From D towards DQG, one inequality at a time: triplet CCl⁻, (10e, 7o)

The bond length is set to 1.89 Å. H is the Coulomb Hamiltonian of 10 electrons in the 7 natural orbitals of a ³A₂ CASSCF/cc-pVDZ solution, with 7 inner orbitals (5 a₁, 1 b₁, 1 b₂) kept full. This finite model is defined by its integrals in double precision, and its lower bounds say nothing about the continuum.

Orbitals (C2v labels; main atomic weights):
1 (b₁), 2 (b₂): Cl 3pπ
3 (a₁): σ; C 2s 70%, Cl 3p 29%
4 (a₁): mixed σ; Cl 3p 44%, C 2p 31%
5 (b₁), 6 (b₂): C 2pπ
7 (a₁): σ*; C 2p 65%, Cl 3p 22%

The determinant Φ with occupations |2222110⟩ and unpaired spins up lies at −497.2523 hartree. E is H's lowest triplet eigenvalue, in millihartree (mEh) from there, and −E will be called the correlation energy. Starting from the D lower bound, how much does each short violated inequality of type Q or G buy?

Energy bounds are rounded outwards (lower ones down, upper ones up). The gaps and percentages that follow come from the printed numbers.

⟨H⟩ is linear in the one- and two-electron density matrices (the moments), so its minimum under conditions that every state obeys is a lower bound, here certified in interval arithmetic. The minimizing moments are called the optimum. With annihilators a, occupations n = a†a and their total N, ⟨B†B⟩ ≥ 0 for any linear combination B of monomials aa (D), a†a† (Q) or a†a (G). With S_z = S = 1, the sum rules are ⟨X(N↑ − 6)⟩ = ⟨X(N↓ − 4)⟩ = ⟨XS₊⟩ = 0 for X = 1 or a†a.

Full CI (56 ³A₂ functions) gives a state Ψ with the leading weights |2222110⟩ 0.974, |2220112⟩ 0.012, |2212111⟩ 0.0069, |2202112⟩ 0.0029, |1221211⟩ 0.0014, |2121121⟩ 0.0014 and occupations 1.998, 1.998, 1.987, 1.973, 1.002, 1.002, 0.041. Ψ proves E ≤ −24.6868 and is numerically exact, so a lower bound's gap to that is its own slack. D gives E ≥ −5704.0, a gap of 23005% of the correlation energy, and DQG gives E ≥ −24.8447 (0.64%, in 0.6 s). Each step below finds a few monomials that expose a violation in the last optimum, imposes the condition on all their combinations (a small block of its matrix), and minimizes again. Progress is given as a share of the way from D to DQG. Moments are uncertified, and those of the D optimum include the occupations 0.060, 0.060, 3.944, 4.805, 0.057, 0.057, 1.018.

Step 1. The optimum violates G on orbitals 3 [σ] and 4 [mixed σ]. For B = a†₄↑a₃↑, B†B = n₃↑(1−n₄↑) = n₃↑ − n₃↑n₄↑ has the mean 0.014 in Ψ, but −9.226 in that optimum. Then E ≥ −5591.8, up by 112.2, and 2.0% of the way.

Step 2. The optimum violates G on orbitals 3 [σ] and 4 [mixed σ]. For B = a†₄↓a₃↓, B†B = n₃↓(1−n₄↓) = n₃↓ − n₃↓n₄↓ has the mean 0.013 in Ψ, but −2.924 in that optimum. Then E ≥ −5565.6, up by 26.2, and 2.4% of the way.

Step 3. The optimum violates G on orbitals 2 [Cl 3pπ] and 3 [σ]. For B = a†₃↑a₂↑, B†B = n₂↑(1−n₃↑) = n₂↑ − n₂↑n₃↑ has the mean 0.005 in Ψ, but −2.855 in that optimum. Then E ≥ −5565.4, up by 0.2, and 2.4% of the way.

Step 4. The optimum violates G on orbitals 1 [Cl 3pπ] and 3 [σ]. For B = a†₁↑a₃↑, B†B = (1−n₁↑)n₃↑ = n₃↑ − n₁↑n₃↑ has the rounded mean 0.000 in Ψ, but −6.035 in that optimum. Then E ≥ −5274.4, up by 291.0, and 7.6% of the way.

Step 5. The optimum violates G on orbitals 2 [Cl 3pπ] and 4 [mixed σ]. For B = a†₂↑a₄↑, B†B = (1−n₂↑)n₄↑ = n₄↑ − n₂↑n₄↑ has the rounded mean 0.000 in Ψ, but −5.167 in that optimum. Then E ≥ −5052.8, up by 221.6, and 11% of the way.

Step 6. The optimum violates G on orbitals 1 [Cl 3pπ] and 4 [mixed σ]. For B = a†₄↑a₁↑, B†B = n₁↑(1−n₄↑) = n₁↑ − n₁↑n₄↑ has the mean 0.014 in Ψ, but −3.741 in that optimum. Then E ≥ −4877.2, up by 175.6, and 15% of the way.

Step 7. The optimum violates G on orbitals 2 [Cl 3pπ] and 3 [σ]. For B = a†₂↑a₃↓, B†B = (1−n₂↑)n₃↓ = n₃↓ − n₂↑n₃↓ has the rounded mean 0.000 in Ψ, but −2.539 in that optimum. Then E ≥ −4836.6, up by 40.6, and 15% of the way.

Step 8. The optimum violates G on orbitals 3 [σ] and 4 [mixed σ]. Take B₁ = a†₃↑a₄↓ and B₂ = a†₄↑a₃↓.
rounded mean of | Ψ | after step 7
B₁†B₁ = (1−n₃↑)n₄↓ = n₄↓ − n₃↑n₄↓ | 0.005 | −0.361
B₂†B₂ = n₃↓(1−n₄↑) = n₃↓ − n₃↓n₄↑ | 0.014 | −0.815
B₁†B₂ = a†₄↓a₃↑a†₄↑a₃↓ = −a†₄↑a†₄↓a₃↓a₃↑ | −0.006 | 2.141
The last column's −0.815 for B₂ is already impossible, and the cross term makes it worse. For B = B₁ − B₂, ⟨B†B⟩ = −0.361 − 0.815 − 2×2.141 = −5.458, against 0.031 in Ψ. Then E ≥ −4771.8, up by 64.8, and 16% of the way.

Step 9. The optimum violates G on orbitals 1 [Cl 3pπ] and 3 [σ]. For B = a†₁↑a₃↓, B†B = (1−n₁↑)n₃↓ = n₃↓ − n₁↑n₃↓ has the rounded mean 0.000 in Ψ, but −2.442 in that optimum. Then E ≥ −4674.2, up by 97.6, and 18% of the way.

Step 10. The optimum violates G on orbitals 2 [Cl 3pπ] and 6 [C 2pπ]. For B = a†₂↑a₆↑, B†B = (1−n₂↑)n₆↑ = n₆↑ − n₂↑n₆↑ has the rounded mean 0.000 in Ψ, but −2.833 in that optimum. Then E ≥ −4655.3, up by 18.9, and 18% of the way.

Some later steps, taken in the same way:
step | type | the block's lowest eigenvalue | E ≥ | of the way | gap over −E
15 | G | −2.1 | −4535.7 | 21% | 18273%
20 | G | −1.9 | −4382.9 | 23% | 17654%
30 | G | −1.2 | −4142.2 | 28% | 16679%
40 | G | −1.3 | −3720.1 | 35% | 14969%

At step 10, withdrawing the block of step 1, 2, 3, 4, 5, 6, 7, 8, 9 or 10 would cost 382.7, 65.8, 483.3, 450.1, 222.0, 136.9, 175.4, 180.2, 115.5 or 18.9 mEh. After step 40, the whole matrices still have an eigenvalue of −1.3 in Q and −5.7 in G.